Freezing one spin at a time: a lower bound for a 16-site piece of the square lattice in the attractive Hubbard model

The sites, with one orbital each, lie on a square grid:

     1   2
 3   4   5
 6       7   8   9
10  11  12  13  14
15  16

The 20 nearest-neighbour bonds are 1–2, 3–4–5, 7–8–9, 10–11–12–13–14, 15–16, 1–4, 2–5, 3–6, 5–7, 6–10, 7–12, 8–13, 9–14, 10–15 and 11–16. The Hamiltonian is H = −t Σ hᵢⱼ + U Σ nᵢ↑nᵢ↓, where hᵢⱼ = Σσ (c†ᵢσ cⱼσ + h.c.) hops along a bond. Here t = 1 and U = −2, so energies are in units of t.

We bound E₀, the lowest energy of this finite lattice model with 14 electrons, from below using only 16×16 matrices.

Bounds are rounded outwards (lower ones down, upper ones up), unless marked “about”. Gaps and percentages come from the printed numbers.

The one-electron levels are ±2.662, ±2.181, ±2.179, ±1.356, ±1, ±0.668, ±0.349 and 0 (twice), so 14 free electrons close a shell below a gap of 0.349. Minimizing the one-body part and the interaction separately gives about −34.79. From above, the best determinant found gives −27.168 and a matrix-product state of bond dimension 200 gives E₀ ≤ −28.173, a correlation energy of 1.005.

Every multiplet has a state with seven electrons of each spin. Write H = H↑ + H↓, where H↑ has the up spins' one-body terms and half of the interaction. The down electrons don't move in H↑ (a Falicov–Kimball model), so its minimum is found by freezing them on seven sites, lowering those by 1, and filling the lowest seven levels. H↓ has the same minimum. There are 11,440 patterns, in 5,720 symmetry classes, and all were bounded in interval arithmetic in 0.5 s. These are the lowest eight and the highest two. A bond is cut if just one of its ends holds a frozen electron.

frozen on | equivalent patterns | bonds cut | moving electrons there | energy ≥
{2, 4, 6, 7, 11, 14, 15} | 2 | 17 | 4.76 | −14.4183
{2, 4, 6, 7, 9, 13, 16} | 2 | 17 | 4.72 | −14.4176
{2, 3, 7, 9, 10, 13, 16} | 2 | 17 | 4.72 | −14.4156
{2, 4, 7, 9, 10, 13, 16} | 2 | 18 | 4.72 | −14.4013
{2, 4, 6, 8, 12, 14, 15} | 2 | 17 | 4.73 | −14.3975
{2, 4, 6, 7, 12, 14, 15} | 2 | 15 | 4.60 | −14.3926
{2, 4, 6, 7, 9, 11, 13} | 2 | 18 | 4.76 | −14.3902
{2, 3, 7, 9, 10, 12, 16} | 2 | 15 | 4.56 | −14.3869
{1, 2, 8, 9, 14, 15, 16} | 2 | 7 | 3.79 | −13.6946
{1, 2, 8, 9, 13, 15, 16} | 2 | 8 | 3.78 | −13.6940

With {2, 4, 6, 7, 11, 14, 15} frozen, the filled levels are −3.111, −2.736, −2.622, −1.943, −1.643, −1.257 and −1.107, and the next is −0.359. Before rounding, the filled levels add up to the table's first energy, so E₀ ≥ 2×(−14.4183) = −28.8366. That closes 90% of the distance from −34.79 to the upper bound and leaves 66% of the correlation energy.

Nothing yet makes the frozen and the moving electrons share one density, as the two spins do at Sᶻ = 0 in any multiplet. Adding Σ wᵢ(nᵢ↑ − nᵢ↓) to H↑ and subtracting it from H↓ leaves H unchanged, and keeps the halves mirror images. A moving electron now pays wᵢ and a frozen one −wᵢ. The table gives mean densities per spin and site for the pattern above, each rounded on its own, and tuned values of w, with w₁ = 0.

equivalent sites | frozen | moving | trial state | w
1, 15 | 1/2 | 0.47 | 0.34 | 0
2, 16 | 1/2 | 0.50 | 0.53 | −0.04
3, 6 | 1/2 | 0.50 | 0.49 | −0.05
4, 10 | 1/2 | 0.50 | 0.51 | −0.03
5, 11 | 1/2 | 0.45 | 0.35 | 0.01
7, 12 | 1/2 | 0.47 | 0.54 | −0.09
8, 13 | 0 | 0.23 | 0.37 | 0.03
9, 14 | 1/2 | 0.38 | 0.37 | −0.03

lowest patterns now | bonds cut | filled levels' sum ≥ | Σw over the pattern | energy ≥
{2, 4, 6, 7, 11, 14, 15} | 17 | −14.6234 | −0.23 | −14.3934
{2, 4, 6, 7, 9, 11, 13} | 18 | −14.5925 | −0.2 | −14.3925
{2, 4, 6, 7, 11, 13, 15} | 18 | −14.5609 | −0.17 | −14.3909
{2, 4, 6, 8, 12, 14, 15} | 17 | −14.5997 | −0.21 | −14.3897
{2, 4, 6, 8, 11, 14, 15} | 17 | −14.4995 | −0.11 | −14.3895
{2, 4, 6, 7, 9, 13, 16} | 17 | −14.6325 | −0.25 | −14.3825

So E₀ ≥ 2×(−14.3934) = −28.7868, and the gap shrinks by 8%, to 61% of the correlation energy. For other U and electron numbers N the same steps give:

U | N | a lowest pattern at w = 0 | bonds cut | E₀ ≥ | with tuned w | E₀ ≤ (determinant)
−4 | 14 | {2, 4, 6, 7, 9, 11, 13} | 18 | −39.267 | −39.217 | −36.084
0.5 | 14 | {1, 5, 8, 9, 11, 14, 15} | 13 | −19.530 | −19.350 | −19.231
2 | 14 | {1, 5, 6, 9, 11, 13, 15} | 17 | −16.420 | −16.195 | −14.635
4 | 14 | {1, 2, 6, 9, 11, 13, 15} | 14 | −13.733 | −13.557 | −10.439
8 | 14 | {1, 3, 5, 6, 9, 14, 15} | 11 | −11.218 | −10.838 | −6.844
16 | 14 | {1, 2, 3, 5, 6, 9, 14} | 7 | −9.777 | −9.197 | −5.398
−2 | 8 | {4, 9, 10, 12} | 11 | −19.879 | −19.741 | −18.878
−2 | 10 | {3, 5, 9, 10, 12} | 13 | −23.248 | −23.088 | −21.973
−2 | 12 | {1, 3, 5, 9, 10, 12} | 15 | −26.139 | −26.051 | −24.756
−2 | 16 | {2, 4, 6, 7, 9, 11, 13, 15} | 20 | −31.380 | −31.380 | −29.418
−2 | 18 | {2, 4, 6, 7, 8, 11, 13, 14, 15} | 17 | −32.837 | −32.787 | −31.168
−2 | 20 | {1, 2, 3, 5, 8, 9, 10, 12, 13, 16} | 15 | −34.139 | −34.051 | −32.756